Weighted clusters for the mixed-field Ising antiferromagnet on a partly bond-decorated star lattice, J = (1, 0.5), g = 2, h = 0.8

Spins 1/2 with Pauli matrices X, Y, Z sit on the infinite star lattice with an extra site on each bond of one kind. Its 2D cell has twelve sites (A1 to A6, B1 to B6), and A6(0,1) is A6 shifted by (0,1) cells. Each cell's 15 bonds form two symmetry classes:
class 1, J₁ = 1: A1–B1, A1–B2, A2–B3, A2–B6, A3–B2, A3–B4, A4–B1, A4–B4, A5–B3, A5–B5, A6–B5, A6–B6 (making hexagons)
class 2, J₂ = 0.5: A1–A2, A3–A6(0,1), A4–A5(−1,1) (original bonds, making dimers)
H = Σ J ZᵢZⱼ − h Σ Xᵢ − g Σ Zᵢ counts each bond once, with g = 2 and h = 0.8. Bound the ground-state energy per site, e.

Bounds are rounded outwards (lower ones down, upper ones up). Gaps and percentages come from the printed numbers.

Let z₁, z₂ be the means of ⟨ZZ⟩ over each class, x(A), x(B) those of ⟨X⟩ over each letter's sites and m(A), m(B) those of ⟨Z⟩ over each letter's sites. Then e = z₁ + 0.125 z₂ − 0.4 x(A) − 0.4 x(B) − m(A) − m(B). A site's X term anticommutes with its half of its bonds plus its Z term, of norm 3.25 at an A site and 3 at a B site. Their squares add, so e ≥ −(1/2)√(0.8² + 3.25²) − (1/2)√(0.8² + 3²) ≥ −3.2260.

Any state bounds e from above. These repeat a unit along the given cell vectors, perhaps with commuting or disjoint gates on top, so that interval arithmetic can evaluate them on the infinite lattice.
optimized unit | repeated by | e ≤
twelve unentangled spins | (1,0) (0,1) | −1.4998
twelve spins with 15 commuting gates exp(−iθSᶻSᶻ), one a bond, in local axes | (1,0) (0,1) | −1.5386
one 12-site cluster | (1,0) (0,1) | −1.5423
one 12-site cluster joined by two 4-site gates | (1,0) (0,1) | −1.5527

For Anderson's cluster bound, spread one cell's total couplings, 12 for z₁, 1.5 for z₂, −4.8 for x(A), −4.8 for x(B), −12 for m(A) and −12 for m(B), over the matching terms in a cluster, to make an operator W. Averaged over its symmetry copies, ⟨W⟩ = 12e in the ground state, so e ≥ λ/12 for its lowest eigenvalue λ. The weights can be tuned, and other terms added with weights that cancel over equivalent places, since neither changes that average. These are six of 45 clusters tried with tuned weights, each the best trade-off of bound and simplicity in its size range, except II, picked as a weaker contrast:
I, a class-1 bond with its three neighbours: A1, B1, B2, A4, A2
II, a class-2 bond with its four neighbours: A1, A2, B1, B2, B3, B6
III, B1 with its two neighbours and four further sites: B1, A1, A4, B2, B4, A2, A5(−1,1)
IV, a class-1 hexagon with its three neighbours: A1, B1, A4, B4, A3, B2, A2, A6(0,1), A5(−1,1)
V, a class-2 bond with its four neighbours and four further sites: A1, A2, B1, B2, B3, B6, A3, A4, A5, A6
VI, a class-2 bond with its four neighbours and six further sites: A1, A2, B1, B2, B3, B6, A3, A4, A5, A6, B4, B5

The table has certified lower bounds on e, with the number of free weights in brackets. The gap is from a row's best bound to the best trial state's energy, relative to that energy's magnitude, 1.5527.
cluster | sites | bonds by class | equal weights | tuned weights | added pair terms | added three-site terms | gap | seconds
I | 5 | 3+1 | −2.0172 | −1.5662 (8) | −1.5640 (24) | −1.5640 (50) | 0.73% | 0.2
II | 6 | 4+1 | −1.5780 | none free | none free | none free | 1.6% | <0.1
III | 7 | 4+2 | −2.2306 | −1.5624 (5) | −1.5585 (20) | −1.5583 (74) | 0.36% | 1
IV | 9 | 6+3 | −2.2291 | −1.5571 (2) | −1.5570 (3) | none free | 0.28% | 0.3
V | 10 | 8+1 | −1.6786 | −1.5565 (3) | −1.5556 (12) | −1.5555 (34) | 0.18% | 2
VI | 12 | 12+1 | −1.5946 | −1.5562 (6) | −1.5552 (29) | not run | 0.16% | 6
On VI, tuned weights close 92% of the gap from −1.5946 and added pair terms 2.4%. The 5 sites of I beat the 6 of II by 0.014.

Number the sites of IV from 1 to 9. Each row's terms share its weight evenly.
for | terms | equal weight | mean in a ground state of that W | tuned weight
z₁ | 1–2, 1–6, 2–3, 3–4, 4–5, 5–6 | 12 | −0.927 | 12
z₂ | 1–7, 3–9, 5–8 | 1.5 | −0.901 | 1.5
x(A) | 1, 3, 5 | −2.4 | 0.324 | −4.58
x(A) | 7, 8, 9 | −2.4 | 0.308 | −0.22
x(B) | 2, 4, 6 | −4.8 | 0.204 | −4.8
m(A) | 1, 3, 5 | −6 | −0.946 | −11.43
m(A) | 7, 8, 9 | −6 | 0.951 | −0.57
m(B) | 2, 4, 6 | −12 | 0.979 | −12
Equal weights let m(A) be −0.946 on site 1 but 0.951 on the equivalent site 7. Tuning gives these two terms the weights −3.8 and −0.19, and both means become 0.226 in a mixture of the tuned W's lowest states. With these rounded weights, interval Cholesky factorization proves W ≥ −18.6851, so e ≥ −1.5571.

The best lower bound is the table's entry for VI with added pair terms, whose certificate isn't printed. So −1.5552 ≤ e ≤ −1.5527, which is 0.0529 to 0.0554 below the unentangled state's −1.4998. Diagonalizing 12 sites with periods (1,0) (0,1) gives an uncertified −1.5551.
uncertified mean | optimum of cluster VI | best trial state | difference × coefficient in e
z₁ | −0.0204 | 0.0037 | 0.0241
z₂ | −0.2399 | −0.2001 | 0.0050
x(A) | 0.8457 | 0.8615 | −0.0063
x(B) | 0.6135 | 0.6097 | 0.0015
m(A) | 0.2299 | 0.2371 | −0.0072
m(B) | 0.6912 | 0.7059 | −0.0147
The last column adds up to 0.0024, which differs from cluster VI's gap of 0.0025 owing to rounding.

Retuning cluster V, without added terms, at other values of g gives these bounds, beside some of its uncertified means:
g | e ≥ | m(A) | m(B)
0.5 | −1.2807 | 0.02 | 0.04
1 | −1.3085 | 0.05 | 0.13
1.5 | −1.3826 | 0.09 | 0.38
2.5 | −1.8309 | 0.48 | 0.79
3 | −2.1861 | 0.70 | 0.86
4 | −3.0459 | 0.90 | 0.94
Used as a trial state at another g, the original ground state has energy e + (−0.5 m(A) − 0.5 m(B))(g − 2), which can't be below that row's bound. Since e ≤ −1.5527, g = 2.5 gives 0.5 m(A) + 0.5 m(B) ≤ (−1.8309 + 1.5527)/(−0.5) ≤ 0.557 and g = 1.5 gives 0.5 m(A) + 0.5 m(B) ≥ (−1.3826 + 1.5527)/0.5 ≥ 0.340.